Rydberg blockade on an 11-site patch of the kagome lattice, at detuning Δ = 4

11 atoms sit on a triangular grid of spacing 1 (dots are empty):
   .   .   1
 2   3   4   5
   .   6   .
 7   8   9  10
   .   .  11
A radius of 1.9 blockades 24 pairs: 1–3, 1–4, 1–5, 2–3, 2–6, 2–7, 3–4, 3–6, 3–8, 4–5, 4–6, 4–9, 5–6, 5–10, 6–7, 6–8, 6–9, 6–10, 7–8, 8–9, 8–11, 9–10, 9–11, 10–11. No such pair may be doubly excited. In units of half the Rabi frequency, H = −Σ σˣᵢ − Δk on the allowed configurations, where k counts excited atoms and Δ = 4. Bound the lowest energy E₀.

Bounds, including those on Hψ/ψ, ⟨k⟩ and the cliques' levels, are rounded outwards (lower ones down, upper ones up). Widths come from the printed bounds.

Keeping the blockade only inside the cliques {1,3,4}, {2,6,7}, {5,10}, {8,9,11} enlarges the space, which can only lower the energy. Each clique is then a superatom whose drive grows as √size, with lowest level −(4 + √(16 + 4×3))/2 > −4.646 and −(4 + √(16 + 4×2))/2 > −4.45, so E₀ ≥ −3×4.646 − 4.45 = −18.388.

Off-diagonal elements are ≤ 0, so E₀ ≥ min Hψ/ψ for any ψ > 0 (Barta). The N(k) configurations with k excitations leave at most F(k) atoms free to be excited. Take ψ = 1.67ᵏ. Then Hψ/ψ (last column) is lowest for an excited set that leaves the most free:
k | N | such a set | its free atoms | F | −k/1.67 − 4k − 1.67F ≥
0 | 1 | {} | {1…11} | 11 | −18.37
1 | 11 | {1} | {2,6…11} | 7 | −16.29
2 | 31 | {1,2} | {8,9,10,11} | 4 | −15.88
3 | 27 | {2,8,10} | {1,4} | 2 | −17.14
4 | 4 | {1,2,8,10} | {} | 0 | −18.4
So this ψ gives E₀ ≥ −18.40. From above, ψ = 6.1ᵏ weights the rows by N×37.21ᵏ, mostly k = 3 (15.3%) and k = 4 (84.2%). The unrounded weights give ⟨k⟩ ≥ 3.837, so E₀ ≤ −(4 + 2/6.1)⟨k⟩ ≤ −16.60.

Now let ψ be any function of k. Barta gives E₀ ≥ −17.81 if every ratio r(k) = ψ(k+1)/ψ(k) has F(k)r(k) ≤ 17.81 − 4k − k/r(k−1). Rounding each down:
  r(0) = 17.81/11 → 1.619
  r(1) = (17.81 − 4 − 1/1.619)/7 → 1.884
  r(2) = (17.81 − 8 − 2/1.884)/4 → 2.187
  r(3) = (17.81 − 12 − 3/2.187)/2 → 2.219
and finally 17.81 − 16 − 4/2.219 ≈ 0.0074 ≥ 0. This is a tridiagonal eigenproblem with squared off-diagonals (k+1)F(k) = 11, 14, 12, 8. Rayleigh's upper bound replaces F(k) by its mean (k+1)N(k+1)/N(k), giving 11, 2²×31/11 ≈ 11.3, 3²×27/31 ≈ 7.84, 4²×4/27 ≈ 2.37.

Or each excited atom brings its own factor:
atoms | neighbours | factor | true occupation ≈
1, 11 | 1: {3,4,5} | 1.44 | 0.23
2, 7 | 2: {3,6,7} | 2.03 | 0.47
5, 10 | 5: {1,4,6,10} | 2.03 | 0.47
3, 8 | 3: {1,2,4,6,8} | 2.03 | 0.47
4, 9 | 4: {1,3,5,6,9} | 1.44 | 0.23
6 | 6: {2,3,4,5,7,8,9,10} | 0.21 | <0.0001
Of the 74 configurations, none is worse than the first of these three:
  {3,5,7,9} excited, none free: −16 − 3/2.03 − 1/1.44 ≥ −18.173
  {1,2,8,10} excited, none free: −16 − 1/1.44 − 3/2.03 ≥ −18.173
  {1,6,11} excited, none free: −12 − 2/1.44 − 1/0.21 ≥ −18.151
So E₀ ≥ −18.173, against −18.40 with one factor.

Barta's and Rayleigh's bounds, each optimized separately, with parameters counted after symmetry and widths relative to the 1.1613 that driving provably gains below −16:
  ψ(k), from the two tridiagonal eigenvalues (4 parameters): [−17.8049, −16.6519], 99.3%
  a factor per excited atom (6 parameters): [−18.1698, −16.8171], 116%
  × a function of k (9 parameters): [−17.2728, −16.8310], 38%
  × a factor per free atom (15 parameters): [−17.1939, −17.1090], 7.3%
  × pair factors at distance 2 in the blockade graph (26 parameters): [−17.1639, −17.1599], 0.34%
  eigenvector (all 74 configurations): [−17.1614, −17.1613]

Eigenvectors also give E₀ ≥ −16.2285 at Δ = 3.75 and −18.101 at 4.25. By concavity in Δ, the ground state's ⟨k⟩ lies between 4(17.1613 − 16.2285) = 3.7312 and 4(18.101 − 17.1613) = 3.7588. So a measurement finds one of the 4 maximum independent sets with probability ≥ ⟨k⟩ − 3 ≥ 0.7312 (numerically 0.77).